Is there a gap in a chain of 3 species with biased exchange?

Each site of an infinite chain has the states |0⟩, |1⟩, |2⟩, and H = Σhᵢ, where hᵢ acts on 2 consecutive sites as P₁ + P₂ + (1/4)P₃, with orthogonal projectors on
P₁: |01⟩ − 2|10⟩
P₂: |02⟩ − 3|20⟩
P₃: |11⟩
Bound Δ, the infimum of the positive spectrum over all finite defects and domain walls between zero-energy states.

All bounds are rounded outwards (lower ones down, upper ones up). The percentage width comes from the printed bounds.

The moves conserve the counts N(1) and N(2). Up to period 3, the repeating patterns on which no term acts are 0, 2, 12 and 122.

Upper bounds. H maps a finite defect in such patterns only to other shapes and positions of it, and any positive level among these is at least Δ (z is the Bloch phase per step, tried at ±1). A search of hundreds of defects for low levels gave these examples:
- …000 2 000… only hops, in steps of 1. On it 10H = 10 − 3z − 3z⁻¹. At z = 1 this is 2/5.
- …1212 0 1212… and …2121 0 2121… form a closed class, which travels in steps of 2. On it 10H = [[11,−3−4z⁻¹], [−3−4z,9]]. At z = 1 the lowest level is (2 − √2)/2 ≤ 0.2929.
- …000 1 000… only hops, in steps of 1. On it 5H = 5 − 2z − 2z⁻¹. At z = 1 this is 1/5.
- …000 1 122122… reaches more than 1000 shapes. Keeping 3, 10, 40, 200, 1000 of them, always adding the narrowest neighbour (widths up to 3, 5, 7, 9, 11), and minimizing ⟨H²⟩/⟨H⟩, which ignores zero modes, gives Δ ≤ 0.384, 0.213, 0.1685, 0.1613, 0.15967.

On 3 sites, h₁+h₂ splits the strings on which it acts into connected classes:
001 010 100: [[1,−2,0], [−2,5,−2], [0,−2,4]]/5, eigenvalues 0, 3/5, 7/5
002 020 200 (and 1 more with this spectrum): [[1,−3,0], [−3,10,−3], [0,−3,9]]/10, eigenvalues 0, 7/10, 13/10
011 101 110: [[9,−8,0], [−8,20,−8], [0,−8,21]]/20, characteristic polynomial 400x³ − 1000x² + 661x − 93, eigenvalues 0.192, 0.804, 1.50
012 102 120: [[2,−4,0], [−4,9,−3], [0,−3,9]]/10, characteristic polynomial x(25x² − 50x + 23), eigenvalues 0, (5 − √2)/5, (5 + √2)/5
021 201 210: [[1,−3,0], [−3,11,−4], [0,−4,8]]/10, characteristic polynomial x(50x² − 100x + 41), eigenvalues 0, (10 − 3√2)/10, (10 + 3√2)/10
111: 1/2
112 (and 1 more with this spectrum): 1/4

A short certificate, checked exactly, is M = {h₁,h₂} + ΣᵢΣ_P aᵢ(P) g(P) Pᵢ ≥ 0, where h = Σg(P) P:
projector | g | a₁, a₂ | g − Σa
P₁ | 1 | 11/20, 16/55 | 7/44
P₂ | 1 | 2/3, 23/132 | 7/44
P₃ | 1/4 | 0, 1/11 | 7/44
The anticommutators have total weight 1 at distance 1, as in H², and farther terms commute and have products ≥ 0. So the translates of M add up to at most H² − (7/44)H, and Δ ≥ 7/44. On each class of connected states on which a term acts, M is
001 010 100: [[64,−216,176], [−216,729,−594], [176,−594,484]]/1100, eigenvalues 0 (×2), 1.16
002 020 200 (and 1 more with this spectrum): [[115,−543,594], [−543,2663,−3102], [594,−3102,3960]]/6600, eigenvalues 0, 0.0239, 0.997
011 101 110: [[128,−220,88], [−220,450,−295], [88,−295,348]]/550, characteristic polynomial x(12100x² − 20372x + 4623), eigenvalues 0, 0.270, 1.41
012 102 120: [[726,−1716,792], [−1716,4075,−1929], [792,−1929,1035]]/6600, eigenvalues 0, 0.0168, 0.867
021 201 210: [[110,−429,198], [−429,1680,−786], [198,−786,384]]/1650, eigenvalues 0, 0.00873, 1.31
111: 13/88
112: 0
211: 1/44

Lower bounds. Let εₘ be the least nonzero level of m consecutive terms with open ends. Terms more than 1 apart commute, so their products are ≥ 0, and ‖h‖ ≤ 1. Squaring the block and adding its translates, as Knabe did, then gives Δ ≥ (mεₘ − 1)/(m − 1). Gosset and Mozgunov's weights j(m + 1 − j) on the terms give (ε₇ − 1/12) at m = 7. More flexibly, a semidefinite program makes Σᵢⱼhᵢhⱼ/(m − |i − j|) − γΣhᵢ/m + Y⊗1 − 1⊗Y ≥ 0 on the block, where Y acts on the excited states of m − 1 terms, within each class of strings that they connect. Over all translates Y cancels and only distant products are missing, so H² ≥ γH and Δ ≥ γ.
m | largest matrix | εₘ ≥ | in the class of | Knabe | Gosset–Mozgunov | unknowns in Y | γ | seconds
2 | 3 | 0.1923 | 011 | none | none | 3 | 0.15909 | 0.05
3 | 6 | 0.1733 | 0011 | none | none | 24 | 0.15909 | 0.1
4 | 10 | 0.1657 | 00011 | none | none | 146 | 0.15909 | 0.4
5 | 20 | 0.1623 | 000011 | none | 0.0212 | 819 | 0.15909 | 1
6 | 35 | 0.1607 | 0000011 | none | 0.0555 | – | not run | 0.2
7 | 70 | 0.1599 | 00000011 | 0.0198 | 0.0765 | – | not run | 0.5

What mattered at m = 5. Each version of that inequality is limited by a worst block state (uncertified), whose products at distance 0, 1, … add up to about the best γ, in units of its energy. With Y = 0 it has 3, 11, 19, 25, 42% of its energy on successive terms, whereas Y forces equal shares.
version | % of its energy in the leading parts of h | products by distance | γ
Y = 0 | P₃: 53, P₁: 47 | 0.6062, −0.5255, 0.0001, ≈0, ≈0 | 0.0807
no products beyond distance 1 | P₃: 74, P₁: 26 | 0.445, −0.286 | 0.15909
full | P₃: 74, P₁: 26 | 0.445, −0.286, ≈0, ≈0, ≈0 | 0.15909

So 7/44 ≤ Δ ≤ 0.15967, a width of 0.36% of the upper bound.